Casimir inequalities for a spin-(1, ½) Heisenberg strip with two sites, three triangles and one pentagon per cell

Each cell n ∈ ℤ has spins aₙ and bₙ of lengths 1 and ½ (ħ = 1), and

H = Σₙ [2 (aₙ·bₙ + aₙ·aₙ₊₁) + 3 (aₙ·bₙ₊₁ + bₙ·aₙ₊₁ + bₙ·bₙ₊₂)].

Bound the ground-state energy per cell, e, in exact rationals by adding angular momenta.

Bounds and percentage ranges are rounded outwards (lower ends down, upper ends up), but a fraction's decimal after ≈ is rounded to the nearest. The gap and percentages come from the printed bounds.

Averaged over n, let x = ⟨aₙ·bₙ⟩, y = ⟨aₙ·aₙ₊₁⟩, z = ⟨aₙ·bₙ₊₁ + bₙ·aₙ₊₁⟩/2 and u = ⟨bₙ·bₙ₊₂⟩, so that e = 2x + 2y + 6z + 3u. A block here is two groups of spins, with one coupling inside each and one between them. The pairs in a group of total length A add up to [A(A + 1) − Σs(s + 1)]/2, and groups of lengths A ≥ B have a scalar product in [−B(A + 1), AB]. A block's lowest level, averaged over its images under the lattice's symmetries, is a linear inequality on the means, and a linear program combines these.

Single bonds give x ≥ −1, y ≥ −2, z ≥ −1 and u ≥ −3/4, so e ≥ −2 − 4 − 6 − 9/4 = −57/4 = −14.25.

Blocks of three spins:
- (a₁ + b₁ + a₂)² ≥ 3/4 (spin ½ or more) puts its three pairs' sum at or above (3/4 − 2×2 − 3/4)/2, so x + y + z ≥ −2 (the last optimum had −4).
- b₂·(a₁ + a₃) ≥ −½×(2 + 1), so z ≥ −3/4 (was −1).
- With b₁ + b₃ of length 0 or 1, a₂·(b₁ + b₃) + 2 b₁·b₃ is at least 0 − 3/2 = −3/2 or −2 + 1/2 = −3/2, so z + u ≥ −3/4 (was −7/4).
Then e = 2(x + y + z) + z + 3(z + u) ≥ −4 − 3/4 − 9/4 = −7. An optimal point is x = 1/4, y = −3/2, z = −3/4, u = 0.

Blocks of four spins:
- With a₂ + b₂ of length ½ or 3/2, (a₁ + a₃)·(a₂ + b₂) + 2 a₂·b₂ is at least −3/2 − 2 = −7/2 or −9/2 + 1 = −7/2, so x + y + z ≥ −7/4 (was −2).
- With a₂ + b₃ of length ½ or 3/2, 3 (b₁ + a₃)·(a₂ + b₃) + 5 a₂·b₃ is at least −15/4 − 5 = −35/4 or −45/4 + 5/2 = −35/4, so 3x + 3y + 8z + 3u ≥ −35/4 (was −39/4).
Then e = (1/2)(x + y + z) + (1/2)(3x + 3y + 8z + 3u) + (3/2)(z + u) ≥ −7/8 − 35/8 − 9/8 = −51/8 = −6.375. An optimal point is x = 5/16, y = −23/16, z = −5/8, u = −1/8. Such blocks of five or six gain nothing in x, y, z and u alone.

Bring in the uncoupled p = ⟨aₙ·bₙ₊₂ + bₙ·aₙ₊₂⟩/2, which must cancel in the end:
- With b₁ + a₂ + b₃ of length 0, 1 or 2, (a₁ + a₃)·(b₁ + a₂ + b₃) + 3 (b₁·a₂ + b₁·b₃ + a₂·b₃) is at least 0 − 21/4 = −21/4, −3 − 9/4 = −21/4 or −6 + 15/4 = −9/4, so 2x + 2y + 6z + 3u + 2p ≥ −21/4.
- b₁·a₃ ≤ ½×1, so p ≤ 1/2.
Then e = (2x + 2y + 6z + 3u + 2p) − 2p ≥ −21/4 − 1 = −25/4 = −6.25. An optimal point is x = −3/8, y = −7/8, z = −1/2, u = −1/4, p = 1/2.

Bring in the uncoupled q = ⟨aₙ·aₙ₊₂⟩, r = ⟨aₙ·bₙ₊₃ + bₙ·aₙ₊₃⟩/2 and t = ⟨bₙ·bₙ₊₄⟩, which must cancel in the end:
- With a₁ + b₁ + a₃ + b₃ of length 0, 1, 2 or 3, 3 a₂·(a₁ + b₁ + a₃ + b₃) + a₁·b₁ + a₁·a₃ + a₁·b₃ + b₁·a₃ + b₁·b₃ + a₃·b₃ is at least 0 − 11/4 = −11/4, −6 − 7/4 = −31/4, −9 + 1/4 = −35/4 or −12 + 13/4 = −35/4, so 2x + 6y + 6z + u + 2p + q ≥ −35/4.
- With b₁ + a₂ + a₃ + a₄ of length ½, 3/2, 5/2 or 7/2, 3 b₃·(b₁ + a₂ + a₃ + a₄) + b₁·a₂ + b₁·a₃ + b₁·a₄ + a₂·a₃ + a₂·a₄ + a₃·a₄ is at least −9/4 − 3 = −21/4, −15/4 − 3/2 = −21/4, −21/4 + 1 = −17/4 or −27/4 + 9/2 = −9/4, so 3x + 2y + 7z + 3u + p + q + r ≥ −21/4.
- With b₁ + a₂ + a₃ + a₄ + b₅ of length 0, 1, 2, 3 or 4, 4 b₃·(b₁ + a₂ + a₃ + a₄ + b₅) + b₁·a₂ + b₁·a₃ + b₁·a₄ + b₁·b₅ + a₂·a₃ + a₂·a₄ + a₂·b₅ + a₃·a₄ + a₃·b₅ + a₄·b₅ is at least −15/4, −27/4, −27/4, −23/4 or −15/4, so 4x + 2y + 10z + 8u + 2p + q + 2r + t ≥ −27/4.
- With a₁ + b₁ of length ½ or 3/2, −3 a₃·(a₁ + b₁) + 2 a₁·b₁ is at least −3/2 − 2 = −7/2 or −9/2 + 1 = −7/2, so 2x − 3p − 3q ≥ −7/2.
- With b₁ + a₂ + a₃ of length ½, 3/2 or 5/2, −3 b₅·(b₁ + a₂ + a₃) + b₁·a₂ + b₁·a₃ + a₂·a₃ is at least −3/4 − 2 = −11/4, −9/4 − 1/2 = −11/4 or −15/4 + 2 = −7/4, so y + z − 2p − 3r − 3t ≥ −11/4.
- With b₁ + a₂ + a₄ + b₅ of length 0, 1, 2 or 3, 4 b₃·(b₁ + a₂ + a₄ + b₅) + b₁·a₂ + b₁·a₄ + b₁·b₅ + a₂·a₄ + a₂·b₅ + a₄·b₅ is at least 0 − 11/4 = −11/4, −4 − 7/4 = −23/4, −6 + 1/4 = −23/4 or −8 + 13/4 = −19/4, so 10z + 8u + q + 2r + t ≥ −23/4.
- With b₁ + a₂ and a₄ + b₅ of lengths (½, ½), (½, 3/2), (3/2, ½) or (3/2, 3/2), −3 (b₁ + a₂)·(a₄ + b₅) + b₁·a₂ + 3 a₄·b₅ is at least −3/4 − 1 − 3 = −19/4, −9/4 − 1 + 3/2 = −7/4, −9/4 + 1/2 − 3 = −19/4 or −27/4 + 1/2 + 3/2 = −19/4, so 4z − 3q − 6r − 3t ≥ −19/4.
- With b₁ + b₅ of length 0 or 1, −a₃·(b₁ + b₅) + b₁·b₅ is at least 0 − 3/4 = −3/4 or −1 + 1/4 = −3/4, so −2p + t ≥ −3/4.
Then e = (1049/5535)(2x + 6y + 6z + u + 2p + q) + (1508/5535)(3x + 2y + 7z + 3u + p + q + r) + (743/5535)(4x + 2y + 10z + 8u + 2p + q + 2r + t) + (2/15)(2x − 3p − 3q) + (274/5535)(y + z − 2p − 3r − 3t) + (212/1845)(10z + 8u + q + 2r + t) + (14/135)(4z − 3q − 6r − 3t) + (233/1107)(−2p + t) ≥ −7343/4428 − 2639/1845 − 743/820 − 7/15 − 1507/11070 − 1219/1845 − 133/270 − 233/1476 = −130819/22140 ≈ −5.9087.

All two-group blocks of up to six among nine consecutive spins (ordered a₁, b₁, a₂, …), with 13 unknowns, give e ≥ −5.7332 from 12 inequalities, a separate certificate that is not printed. The uncoupled p, q, r and t were picked with hindsight, by trying subsets of the means in this program's certificate.

From above, take products of blocks in which two groups at full length are coupled to their least total spin. The projection theorem gives the moments, and a bond between blocks has their product. Periods of 1, 2, 3 and 4 cells were searched.
- Single spins, repeated every two cells: point a₁, b₁ up and a₂, b₂ down. Then x = 1/2, y = −1, z = −1/2 and u = 1/4, so e ≤ −13/4 = −3.25.
- Pairs, repeated every two cells: couple a₂ with b₁ to total spin ½, pointing down, so that ⟨b₁·a₂⟩ = −1, ⟨aᶻ₂⟩ = −2/3 and ⟨bᶻ₁⟩ = 1/6; likewise a₃ with b₂, pointing up. Then x = 1/9, y = −4/9, z = (−2×1 − 2×1/9)/4 = −5/9 and u = 1/36, so e ≤ −47/12 ≈ −3.9167.
- Up to four spins, repeated every two cells: couple b₁ + a₃ (spin 3/2) with a₂ + b₄ (spin 3/2) to a singlet, so that, for example, ⟨b₁·b₄⟩ = −5/12, ⟨a₂·a₃⟩ = −5/3 and ⟨b₁·a₂⟩ = −5/6. Then x = 0, y = (0 − 5/3)/2 = −5/6, z = (−2×5/6 + 2×0)/4 = −5/12 and u = 0, so e ≤ −25/6 ≈ −4.1667.

Numerically, weighted clusters of 10 spins certify e ≥ −5.268 (1 s for the best cluster tried), and a matrix-product state of bond dimension 32 certifies e ≤ −5.105 (1 s). The gap between the rational bounds −5.7332 (from all two-group blocks) and −25/6 is 1.57, about 31% of |e| ≈ 5.105. By the numerical bounds, the rational lower bound's own error is 29 to 41% of that gap.

The matrix-product state has x = 0.2902, y = −0.9885, z = −0.6799, u = 0.1235, p = 0.2745, q = 0.7032, r = −0.1872 and t = 0.0588 (uncertified). Its excess over −130819/22140 is the sum of each inequality's slack times its multiplier:

inequality | slack | multiplier | product
2x + 6y + 6z + u + 2p + q ≥ −35/4 | 0.6957 | 1049/5535 | 0.1318
3x + 2y + 7z + 3u + p + q + r ≥ −21/4 | 0.5453 | 1508/5535 | 0.1486
4x + 2y + 10z + 8u + 2p + q + 2r + t ≥ −27/4 | 1.0594 | 743/5535 | 0.1422
2x − 3p − 3q ≥ −7/2 | 1.1473 | 2/15 | 0.1530
y + z − 2p − 3r − 3t ≥ −11/4 | 0.9178 | 274/5535 | 0.0454
10z + 8u + q + 2r + t ≥ −23/4 | 0.3266 | 212/1845 | 0.0375
4z − 3q − 6r − 3t ≥ −19/4 | 0.8676 | 14/135 | 0.0900
−2p + t ≥ −3/4 | 0.2598 | 233/1107 | 0.0547

These products, from the rounded means, add up to 0.8032.

With coupling J on the z and u bonds, e = 2x + 2y + 2Jz + Ju. Keep to coupled pairs. Other blocks then matter too:
- With b₁ + b₃ of length 0 or 1, −a₂·(b₁ + b₃) + b₁·b₃ is at least 0 − 3/4 = −3/4 or −1 + 1/4 = −3/4, so −2z + u ≥ −3/4.
- a₂·(a₁ + b₂ + a₃) ≥ −1×(5/2 + 1), so x + 2y ≥ −7/2.
- b₃·(b₁ + b₅) ≥ −½×(1 + 1), so u ≥ −1/2.

J | optimal x, y, z, u | e ≥
0 to 1/2 | −1, −5/4, 1/2, 1/4 | −9/2 + (5/4)J
1/2 to 1 | −3/8, −3/2, 1/8, −1/2 | −15/4 − (1/4)J
1 to 2 | 0, −3/2, −1/4, −1/2 | −3 − J
2 to 10/3 | 1/4, −11/8, −5/8, −1/8 | −9/4 − (11/8)J
10/3 to 8 | 1/3, −5/4, −3/4, 0 | −11/6 − (3/2)J